Anisotropic two-photon Rabi model: fifth level of a sector

A doublet (σz = ±1, σ₊ = σ₋† = |↑⟩⟨↓|) couples to an untruncated oscillator a. In units of a's quantum,
H = a†a + 0.5σz + 0.2(a²σ₊ + a†²σ₋) + 0.6(a†²σ₊ + a²σ₋).
Enclose the fifth-lowest eigenvalue E among the states that H connects to |1,↓⟩ (one quantum).

Bounds are rounded outwards (lower ones down, upper ones up). Gaps come from the printed numbers.

a²σ₊ annihilates |1,↓⟩, and a†²σ₊ and a†²σ₋ alternately generate |1,↓⟩, |3,↑⟩, |5,↓⟩, |7,↑⟩, |9,↓⟩, …. In this chain d(n) = ⟨n|H|n⟩ and β(n) = ⟨n−1|H|n⟩², counting sites from 0.
|4j+1,↓⟩: d(2j) = (4j+1) − 0.5 = 4j + 0.5, β(2j) = 0.04(4j+1)(4j).
|4j+3,↑⟩: d(2j+1) = (4j+3) + 0.5 = 4j + 3.5, β(2j+1) = 0.36(4j+3)(4j+2).
Thus d = 0.5, 3.5, 4.5, 7.5, 8.5, 11.5, 12.5, 15.5, … and β = 0, 2.16, 0.8, 15.12, 2.88, 39.6, 6.24, 75.6, ….

For any weight q > 0, a link can lower the energy by at most qψ(n)² + (β/q)ψ(n−1)², by a completed square. So H ≥ diag R, with R(n) = d(n) − q(n) − β(n+1)/q(n+1) and q(0) = 0. For the tail, q(2j) = 0.2(4j+1) and q(2j+1) = 0.64(4j+3) give, for n ≥ 1,
R(2j) = 4j + 0.5 − 0.2(4j+1) − 0.5625(4j+2) = 0.95j − 0.825,
R(2j+1) = 4j + 3.5 − 0.64(4j+3) − 0.2(4j+4) = 0.64j + 0.78.
Beyond site 19, R(n) ≥ R(21) = 7.18 ≥ x = 4.376, so there the pivots of H − x, eliminated inwards by p(n) = d(n) − x − β(n+1)/p(n+1), are at least q(n). From q(20) = 8.2, rounding down:
p(19): 35.124 − 65.6/8.2 → 27.124
p(18): 32.124 − 533.52/27.124 → 12.454
p(17): 31.124 − 53.28/12.454 → 26.845
p(16): 28.124 − 428.4/26.845 → 12.165
p(15): 27.124 − 42.24/12.165 → 23.651
p(14): 24.124 − 334.8/23.651 → 9.968
p(13): 23.124 − 32.48/9.968 → 19.865
p(12): 20.124 − 252.72/19.865 → 7.402
p(11): 19.124 − 24/7.402 → 15.881
p(10): 16.124 − 182.16/15.881 → 4.653
p(9): 15.124 − 16.8/4.653 → 11.513
p(8): 12.124 − 123.12/11.513 → 1.43
p(7): 11.124 − 10.88/1.43 → 3.515
p(6): 8.124 − 75.6/3.515 → −13.384
p(5): 7.124 + 6.24/13.384 → 7.59
p(4): 4.124 − 39.6/7.59 → −1.094
p(3): 3.124 + 2.88/1.094 → 5.756
p(2): 0.124 − 15.12/5.756 → −2.503
p(1): −0.876 + 0.8/2.503 → −0.557
p(0): −3.876 + 2.16/0.557 → 0.001
With four negative pivots, Sylvester's law of inertia allows at most four levels below x, so E ≥ 4.376.

Cutting the chain after site 19 can only raise each level (Ritz). At x = 4.378, rounding up:
p(19): 35.122 → 35.122
p(18): 32.122 − 533.52/35.122 → 16.932
p(17): 31.122 − 53.28/16.932 → 27.976
p(16): 28.122 − 428.4/27.976 → 12.809
p(15): 27.122 − 42.24/12.809 → 23.825
p(14): 24.122 − 334.8/23.825 → 10.07
p(13): 23.122 − 32.48/10.07 → 19.897
p(12): 20.122 − 252.72/19.897 → 7.421
p(11): 19.122 − 24/7.421 → 15.888
p(10): 16.122 − 182.16/15.888 → 4.657
p(9): 15.122 − 16.8/4.657 → 11.515
p(8): 12.122 − 123.12/11.515 → 1.43
p(7): 11.122 − 10.88/1.43 → 3.514
p(6): 8.122 − 75.6/3.514 → −13.391
p(5): 7.122 + 6.24/13.391 → 7.588
p(4): 4.122 − 39.6/7.588 → −1.096
p(3): 3.122 + 2.88/1.096 → 5.75
p(2): 0.122 − 15.12/5.75 → −2.507
p(1): −0.878 + 0.8/2.507 → −0.558
p(0): −3.878 + 2.16/0.558 → −0.007
Five are negative, so E < 4.378.

Likewise, with more digits and enough sites to converge, for levels 1 to 6:
level | uncoupled | lower | upper
1 | 0.5 | −0.1487 | −0.1486
2 | 3.5 | 1.3553 | 1.3554
3 | 4.5 | 2.7500 | 2.7501
4 | 7.5 | 4.0427 | 4.0428
5 | 8.5 | 4.3767 | 4.3768
6 | 11.5 | 5.5173 | 5.5174
Levels 4 and 5 stay at least 0.333 apart.

Levels 4 to 6 have the mean spacing D ≈ 0.737. Each row is a separate certificate, whose pivots keep more digits than the worked ones.
last site kept | lower (pivots) | upper (chain cut there) | gap/D | time
4 | 2.02 (tail) | 11.01 | 12 | 4 ms
7 | 2.97 (tail) | 5.61 | 3.6 | 4 ms
11 | 4.32 | 4.46 | 0.19 | 4 ms
16 | 4.3743 | 4.3791 | 0.0065 | 5 ms
21 | 4.376776 | 4.376809 | 4.5e-5 | 5 ms
27 | 4.376798921 | 4.376798955 | 4.6e-8 | 6 ms
(tail): set by the least R further out.

The uncertified eigenvector's largest weights are 50.3% on |3,↑⟩, 7.2% on |1,↓⟩ and 7.1% on |9,↓⟩, with ⟨a†a⟩ ≈ 7.53 and ⟨σz⟩ ≈ 0.362.